From density inequalities to an energy bound: Sn³¹⁺

Sn³¹⁺ (potassium-like tin) has 19 electrons and a fixed nucleus, with H = Σᵢ(−½∇ᵢ² − 50/rᵢ) + W (continuum, nonrelativistic, atomic units), where W sums 1/rᵢⱼ over 171 pairs. A state with density ρ has kinetic energy T ≥ K∫ρ^(5/3) with K = 2.235 (Lieb–Thirring, with Frank, Hundertmark, Jex and Nam's constant), and ⟨W⟩ ≥ D(ρ) − C∫ρ^(4/3) with C = 1.68 (Lieb–Oxford), where D is the Hartree energy. Use them to bound Sn³¹⁺'s lowest energy E.

Bounds are rounded outwards (lower ones down, upper ones up). Gaps and percentages come from the printed numbers.

The Hartree–Fock determinant [Ar] 3d ²D gives E ≤ −5335. It has T = 5336 against K∫ρ^(5/3) = 3872, and a repulsion 109 below its Hartree energy against the allowance C∫ρ^(4/3) = 231 (ρ spherically averaged). So Lieb–Thirring gives away 1464, or 27% of T, and Lieb–Oxford 122.

Without W, Lieb–Thirring gives E ≥ −1.471 × 50² × 19^(1/3) ≥ −9814, where the exact shells give −50²(2/2 + 8/8 + 9/18) ≥ −6250. To keep W, use D(ρ) ≥ ∫Vρ − D(σ), which drops D(ρ − σ) ≥ 0. Here σ is a sum of Gaussians of charges q and radii a, with the potential V = Σq erf(r/a)/r. Then E ≥ 19μ − D(σ) + ∫min[Kρ^(5/3) − Cρ^(4/3) − (50/r − V + μ)ρ], minimized over ρ at each point. With (q, a) = (0.21, 0.0038), (1.3, 0.018), (4.8, 0.056), (12.7, 0.15) and μ = −86, E ≥ −8684. That is still 2434 below the bare shells.

Instead, apply Lieb–Thirring only to a share ε of T, just to tame the concave term, and keep the rest exact. As f(ρ) = εKρ^(5/3) − Cρ^(4/3) ≥ −C²ρ/(4εK), that costs about εT + 19C²/(4εK) = 5336ε + 6.00/ε, which suggests ε ≈ 0.034. The full bound is best at ε = 0.033, which leaves 19 electrons in h = −0.4835∇² − 50/r + V − C²/(0.132K), a shift of about 9.57. Then (q, a) = (1.3, 0.018), (6.6, 0.076), (11.1, 0.25) gives D(σ) ≤ 968.02 (the unrounded sum of self-energies near 37.5, 229, 197 and cross terms near 124, 65.0, 316) and, per electron, the lower bounds 1s² −1111.80, 2s² −216.51, 2p⁶ −206.38, 3s² −84.15, 3p⁶ −80.45, 3d −74.53, so E ≥ −4620.43 − 968.02 ≥ −5589.

A better line under f is a tangent to its convex envelope g, taken at the local value of σ: f(ρ) ≥ g(σ) + g′(σ)(ρ − σ). For ε = 0.044, g = f above ρ = (C/(2εK))³ = 623, where the determinant has about 6.0 electrons. Now h = −0.478∇² − 50/r + V + g′(σ), with (q, a) = (0.18, 0.0092), (1.2, 0.021), (6.6, 0.077), (11.1, 0.25). The tables give its terms at a few radii (adding V's parts as rounded), and then its filled levels beside the unscreened ones.

r | σ | V | g′(σ)
0.02 | 12300 | 9 + 49 + 95 + 50 = 203 | 35.6
0.05 | 1910 | 4 + 24 + 85 + 49 = 162 | −2.56
0.1 | 589 | 2 + 12 + 62 + 48 = 124 | −7.18
0.2 | 70.3 | 0.9 + 6.0 + 33.0 + 41.2 = 81.1 | −7.18
0.5 | 2.34 | 0.4 + 2.4 + 13.2 + 22.1 = 38.1 | −7.18

subshell | electrons | −50²/(1.912n²) | determinant's orbital energy | level ≥
1s | 2 | −1308 | −1098 | −1084.38
2s | 2 | −327 | −212 | −213.22
2p | 6 | −327 | −202 | −204.64
3s | 2 | −145 | −77.3 | −81.75
3p | 6 | −145 | −73.1 | −78.40
3d | 1 | −145 | −67.6 | −72.75

With D(σ) ≤ 975.89 (the unrounded sum of self-energies near 1.40, 27.4, 226, 197 and cross terms near 10.6, 17.3, 9.01, 112, 59.9, 316) and ∫[σg′(σ) − g(σ)] ≤ 50.88, E ≥ −4529.69 − 975.89 − 50.88 ≥ −5557. Other shares, with σ refitted, give:

ε | constant shift: E ≥ | tangent: E ≥ | gain
0.01 | −5881 | −5881 | none
0.02 | −5635 | −5631 | 4
0.09 | −5812 | −5604 | 208
0.2 | −6566 | −5784 | 782

Evaluating each step in the determinant splits the gap (uncertified):

step | constant, ε = 0.033 | tangent, ε = 0.044
Lieb–Oxford | 122.0 | 122.0
Lieb–Thirring on εT | 48.3 | 64.4
replacing f by a line | 78.4 | 31.0
D(ρ − σ) | 0.2 | 0.2
the rest (orbital relaxation, mesh and rounding) | 5.1 | 4.4

The pointwise, constant and tangent bounds miss the determinant by 63%, 4.8% and 4.2% of its energy. In the last, Lieb–Oxford causes 55% of the gap. The bound −5557 closes 76% of the bare shells' gap. Onsager's smearing, which needs no share of T, gives the best bound, E ≥ −5434. The pointwise, constant and tangent bounds took 0.4, 0.6 and 3 seconds, but the constant one started from the σ of Onsager's bound, which took 1.